Contact forces on a line: energy bounds for AAAABB with masses 1 : 4

Particles on a continuous line, at zero total momentum, have H = Σpᵢ²/2mᵢ − Σgᵢⱼ δ(xᵢ − xⱼ), with ħ = 1, masses m_A = 1 and m_B = 4, and couplings g_AA = 0, g_AB = 2 and g_BB = 3. Like particles are bosons. Bound the bottom E of the spectrum of AAAABB, and test its stability.

Bounds given as decimals are rounded outwards (lower ones down, upper ones up), and decimal values of ε down. Percentages come from the printed numbers.

Pairs. If the kinetic energy is shared out as Σaᵢⱼpᵢⱼ², with pᵢⱼ conjugate to xᵢ − xⱼ, each attractive pair contributes at least −g²/4a. With μ the reduced mass, the naive a = 1/(10μ) drops the pairs' overall motion, and Hall and Post's a = (mᵢ + mⱼ)/(2μΣm) does not. Their optimized version also mixes spectators' momenta into each pᵢⱼ (particles are numbered alphabetically). Percentages are gaps to the best upper bound, relative to its size.
The attractive pairs AB and BB get a = (1/8, 1/20) and E ≥ 8 × (−8) − 45 = −109 (238%), or a = (25/96, 1/6) and E ≥ 8 × (−96/25) − 27/2 = −2211/50 (37%). With p₁₅ = (p₁ − p₅)/2 − (43/109)(p₂ + p₃ + p₄) − (85/218)p₆ and p₅₆ = (p₅ − p₆)/2, the shares can be a = (0.31199, 0.21974), rounded down, and E ≥ −35.89 (11%).

Orderings. Cut space into the orderings of the particles, and split each contact's g into shares y and y′ for the two orderings that meet there. In one ordering, give the particles numbers u that step up by y from left to right. Completing the squares |∂ᵢΨ + 2mᵢuᵢΨ|², with Σmu shifted to 0, absorbs those shares and leaves the energy ε = −2[Σmu² − (Σmu)²/Σm], so E ≥ min ε. One choice is y = g/2. Another is Barta's, 2mᵢuᵢ = −∂ᵢ ln ψ for ψ = exp(−Σκᵢⱼ|xᵢ − xⱼ|) with κ = μg, and then ε is ψ's local energy. Mirror images are counted together.
Here κ = 0 (AA), 8/5 (AB) and 6 (BB).
ordering | ε for y = g/2 | 2mu from ψ | its ε
AAAABB | −76/3 | −16/5, −16/5, −16/5, −16/5, 2/5, 62/5 | −993/25
AAABAB | −34 | −16/5, −16/5, −16/5, −14/5, 0, 62/5 | −889/25
AAABBA | −755/24 | −16/5, −16/5, −16/5, −14/5, 46/5, 16/5 | −801/25
AABAAB | −88/3 | −16/5, −16/5, −6, 0, 0, 62/5 | −849/25
AABABA | −118/3 | −16/5, −16/5, −6, 0, 46/5, 16/5 | −761/25
AABBAA | −67/2 | −16/5, −16/5, −6, 6, 16/5, 16/5 | −737/25
ABAAAB | −70/3 | −16/5, −46/5, 0, 0, 0, 62/5 | −873/25
ABAABA | −32 | −16/5, −46/5, 0, 0, 46/5, 16/5 | −157/5
BAAAAB | −16 | −62/5, 0, 0, 0, 0, 62/5 | −961/25
Halving is limited by AABABA, where u = (0, 0, 1, 2, 3, 4) and E ≥ −2[60 − 22²/12] = −118/3 (22%). Barta's choice is limited by AAAABB, and gives E ≥ −993/25 (23%).

Best shares. Maximizing min ε, with y + y′ ≥ g at each contact, is a convex problem, whose solution is rounded here. The last column compares its multipliers with the orderings' probabilities in the best one-term trial state shown below, each rounded so that they add up to 1.
ordering | y | ε | probability
AAAABB | 0, 0, 0, 1.34, 1.5 | −32.30 | 0.096 / 0.071
AAABAB | 0, 0, 1.062, 0.66, 1.243 | −32.30 | 0.087 / 0.073
AAABBA | 0, 0, 1.152, 1.5, 0.757 | −32.31 | 0.277 / 0.282
AABAAB | 0, 0.812, 0.938, 0, 1.309 | −32.32 | 0.062 / 0.056
AABABA | 0, 0.881, 0.848, 1.043, 0.691 | −32.28 | 0.202 / 0.218
AABBAA | 0, 0.957, 1.5, 0.957, 0 | −32.32 | 0.186 / 0.211
ABAAAB | 0.579, 1.188, 0, 0, 1.367 | −32.31 | 0.032 / 0.029
ABAABA | 0.633, 1.119, 0, 1.119, 0.633 | −32.32 | 0.053 / 0.056
BAAAAB | 1.421, 0, 0, 0, 1.421 | −32.31 | 0.005 / 0.004
So E ≥ −32.32, and with six decimals in y, E ≥ −32.302 (0.28%, 0.1 s).

Upper bounds. The state exp(−Σ c × gap between neighbours) is continuous if each rate c depends only on the two groups that the gap separates, and an ordering then has weight Π1/c, as does its mirror image.
Barta's ψ has c = 16/5 (A|AAABB), 62/5 (B|AAAAB), 32/5 (AA|AABB), 62/5 (AB|AAAB), 64/5 (BB|AAAA), 48/5 (AAA|ABB) and 62/5 (AAB|AAB), and the weighted mean of its ε gives E ≤ −32.12. A sum of six such terms gives −32.212 (7.9 s).

Result. The same method bounds the fragments, whose energies are the break-up thresholds. For the whole cluster, −32.302 ≤ E ≤ −32.212. The thresholds obey E(AAABB) ≥ −26.369, E(AABB) + E(AA) ≥ −20.499, E(ABB) + E(AAA) ≥ −14.705 and E(AAAA) + E(BB) ≥ −9.000, and the rest are no lower than the last, so AAAABB is stable by at least 5.8.